Ground-state positivity for the transverse-field Ising model on a single bond

Each site has a spin ½ with Pauli matrices X, Y, Z, and a string is a product of these. Without a trial state, bound ⟨O⟩ from below in every ground state, for
  (a) H = −2Z₁Z₂ − X₁ − X₂
    O = X₂
  (b) H = 2Z₁Z₂ − 3X₁ − 3X₂
    O = −Z₁Z₂
  (c) H = 4Z₁Z₂ − X₁ − 2X₂
    O = −Z₁Z₂

Lower bounds are rounded down. Percentages come from the rounded numbers as printed.

(a) No operator A can lower a ground state's energy E₀, so ⟨A†[H, A]⟩ = ⟨A†(H − E₀)A⟩ ≥ 0. Write Re for the Hermitian part. A commutator with H has mean 0 in any eigenstate. Take
  A₁ = 3Y₂ + 9iZ₂ + iZ₁X₂
    [H, A₁] = 12iZ₁X₂ − 14Y₂ − 2Y₁X₂ − 6iZ₂
    Re(A₁†[H, A₁]) = −84 + 22Z₁Z₂ + 2X₁ + 144X₂ − 18Y₁Y₂
  i[H, Z₁Y₂]/2 = −2X₂ − Y₁Y₂ + Z₁Z₂, whose mean is 0
Let W = Re(A₁†[H, A₁]) − 18(i[H, Z₁Y₂]/2), and compare it with O term by term:
operator | coefficient in W | in 180·O
X₂ | 144 − 18·(−2) = 180 | 180
Z₁Z₂ | 22 − 18 = 4 | 0
X₁ | 2 | 0
Y₁Y₂ | −18 − 18·(−1) = 0 | 0
1 | −84 | 0
So 180·O = W + 84 − 4Z₁Z₂ − 2X₁. As ⟨W⟩ ≥ 0 and no string's mean exceeds 1 in size, ⟨O⟩ ≥ (84 − 4 − 2)/180 = 13/30 ≥ 0.4333.

Numerically (uncertified) the mean is 0.707, of which the bound proves 61%.

(b) Take
  A₁ = 2Y₁ + iX₁Z₂ + 8iZ₁ + 6Y₁X₂
    [H, A₁] = −8iX₁Z₂ − 52Y₁ − 6X₁Y₂ − 12iZ₁ − 36iZ₁X₂
    Re(A₁†[H, A₁]) = −208 − 104Z₁Z₂ + 656X₁ + 144X₁X₂ − 594X₂ − 84Y₁Y₂
  A₂ = Y₂ + 7X₁Y₂ + 8iZ₂
    [H, A₂] = −4iZ₁X₂ − 48Y₂ − 42iX₁Z₂ − 6iZ₂
    Re(A₂†[H, A₂]) = −96 − 4Z₁Z₂ − 672X₁ + 84X₁X₂ + 684X₂
  i[H, Y₁Z₂]/2 = 2X₁ + 3Z₁Z₂ − 3Y₁Y₂, whose mean is 0
  i[H, Z₁Y₂]/2 = 2X₂ − 3Y₁Y₂ + 3Z₁Z₂, whose mean is 0
Let W = Re(A₁†[H, A₁]) + Re(A₂†[H, A₂]) + 8(i[H, Y₁Z₂]/2) − 36(i[H, Z₁Y₂]/2):
operator | in W | in 192·O
Z₁Z₂ | −104 − 4 + 8·3 − 36·3 = −192 | −192
X₁ | 656 − 672 + 8·2 = 0 | 0
X₁X₂ | 144 + 84 = 228 | 0
X₂ | −594 + 684 − 36·2 = 18 | 0
Y₁Y₂ | −84 + 8·(−3) − 36·(−3) = 0 | 0
1 | −208 − 96 = −304 | 0
So 192·O = W + 304 − 228X₁X₂ − 18X₂. Thus ⟨O⟩ ≥ (304 − 228 − 18)/192 = 29/96 ≥ 0.3020.

Numerically the mean is 0.316, of which the bound proves 96%.

(c) Take
  A₁ = 4Y₂ + 3iZ₁X₂ + X₁Y₂ + 4iZ₂
    [H, A₁] = −32iZ₁X₂ − 40Y₂ − 6Y₁X₂ − 4iX₁Z₂ − 16iZ₂
    Re(A₁†[H, A₁]) = −320 − 254Z₁Z₂ − 38X₁ + 32X₁X₂ + 228X₂ − 36Y₁Y₂
  i[H, Y₁Z₂]/2 = 4X₁ + Z₁Z₂ − 2Y₁Y₂, whose mean is 0
  i[H, Z₁Y₂]/2 = 4X₂ − Y₁Y₂ + 2Z₁Z₂, whose mean is 0
Let W = 2Re(A₁†[H, A₁]) + 19(i[H, Y₁Z₂]/2) − 114(i[H, Z₁Y₂]/2):
operator | in W | in 717·O
Z₁Z₂ | 2·(−254) + 19 − 114·2 = −717 | −717
X₁ | 2·(−38) + 19·4 = 0 | 0
X₁X₂ | 2·32 = 64 | 0
X₂ | 2·228 − 114·4 = 0 | 0
Y₁Y₂ | 2·(−36) + 19·(−2) − 114·(−1) = 4 | 0
1 | 2·(−320) = −640 | 0
So 717·O = W + 640 − 64X₁X₂ − 4Y₁Y₂. Thus ⟨O⟩ ≥ (640 − 64 − 4)/717 = 572/717 ≥ 0.7977.

Numerically the mean is 0.800, of which the bound proves over 99%.